A correlation in the three-level solid-on-solid model on the NbO net

The infinite NbO net has sites A, B and C in each cell (x,y,z). The bonds are A–B, A–B(−1,−1,0), A–C, A–C(−1,0,−1), B–C(0,1,0), B–C(0,0,−1) and their translates, where a bare letter means cell 0. Each site has a height h = 0 to 2, with steps gᵢⱼ = |hᵢ − hⱼ|, and eᵢ is 1 at either wall (h = 0 or 2) and 0 between them. The Boltzmann weight has a factor (2/3)^gᵢⱼ for each bond and (1/2)^eᵢ for each site. Bound ⟨gᵢⱼ⟩ on sites B and C, averaged over the lattice's symmetries, in any periodic Gibbs state.

Bounds are rounded outwards (lower ones down, upper ones up), and the gaps between them come from the printed numbers.

Averaging over lattice symmetries and reflecting the heights keeps a state Gibbs. In a Gibbs state any finite set of free sites has Boltzmann probabilities given its boundary (the Dobrushin–Lanford–Ruelle equations), but the boundary's distribution is unknown. So any quantity's average lies between its least and greatest conditional mean, and terms that average to zero by symmetry may be added to it first. The tables give these conditional means, with one boundary state for each distinct row of means, and in each ⟨X⟩ is the wanted average.

Let site 0 = A be free, with the boundary 1 = B, 2 = B(−1,−1,0), 3 = C, 4 = C(−1,0,−1). Take X = (g₁₃ + g₁₄ + g₂₃ + g₂₄)/4, Y = e₀ and V = (e₁ + e₂ + e₃ + e₄)/4. By symmetry ⟨Y⟩ = ⟨V⟩.
boundary | odds 0:1:2 | X | Y | V | X + (24/7)(Y − V)
0000 | 6561:2592:256 | 0 | 6817/9409 | 1 | −0.945
0001 | 729:648:64 | 1/2 | 0.5503 | 3/4 | −0.185
0002 | 81:72:16 | 1 | 97/169 | 1 | −0.461
0011 | 81:162:16 | 1 | 97/259 | 1/2 | 1033/1813
0012 | 9:18:4 | 3/2 | 13/31 | 3/4 | 0.366
0022 | 1:2:1 | 2 | 1/2 | 1 | 0.286
0101 | 81:162:16 | 1/2 | 97/259 | 1/2 | 0.070
0102 | 9:18:4 | 1 | 13/31 | 3/4 | −0.134
0111 | 18:81:8 | 1/2 | 26/107 | 1/4 | 0.476
0112 | 2:9:2 | 1 | 4/13 | 1/2 | 0.341
0202 | 1:2:1 | 1 | 1/2 | 1 | −0.714
1111 | 8:81:8 | 0 | 16/97 | 0 | 0.566
X is least at 0000 and 1111, so ⟨X⟩ ≥ 0. X + (24/7)(Y − V) is greatest at 0011, so ⟨X⟩ ≤ 1033/1813.

Using every such identity gives a linear program for the boundary states' probabilities. Each row below adds one set of free sites, which replaces any that it contains. Gaps are relative to |⟨gᵢⱼ⟩ − 8/9|, the distance from random states, which is 0.460 at the last row's midpoint.
region added | unknowns | ⟨gᵢⱼ⟩ ≥ | ⟨gᵢⱼ⟩ ≤ | gap | time
each single site | 13 | 0.000 | 0.568 | 123% | <0.01 s
B(−1,−1,0), A | 91 | 0.371 | 0.451 | 17% | 0.02 s
C(−1,−1,−1), B(−1,−1,0), A | 953 | 0.418 | 0.441 | 5.0% | 0.9 s
A, B, A(1,1,0) | 1,617 | 0.418 | 0.439 | 4.6% | 5 s

In row 2, the range is [0.178, 1.437] from one region and its own symmetries alone, [0.258, 0.552] with identities between single sites and [0.371, 0.452] with those between pairs. The largest shifts, in total variation, that each neighbour alone can cause in a site's distribution sum to as much as 4×155/676 ≈ 0.917, so Dobrushin's criterion proves the Gibbs state unique. With the weight (2/3)^(gᵢⱼ) changed to w^(gᵢⱼ), row 2 gives [0.029, 0.410] at w = 1/3, [0.152, 0.186] at w = 1/2, [0.548, 0.633] at w = 4/5 and [0.633, 0.697] at w = 7/8.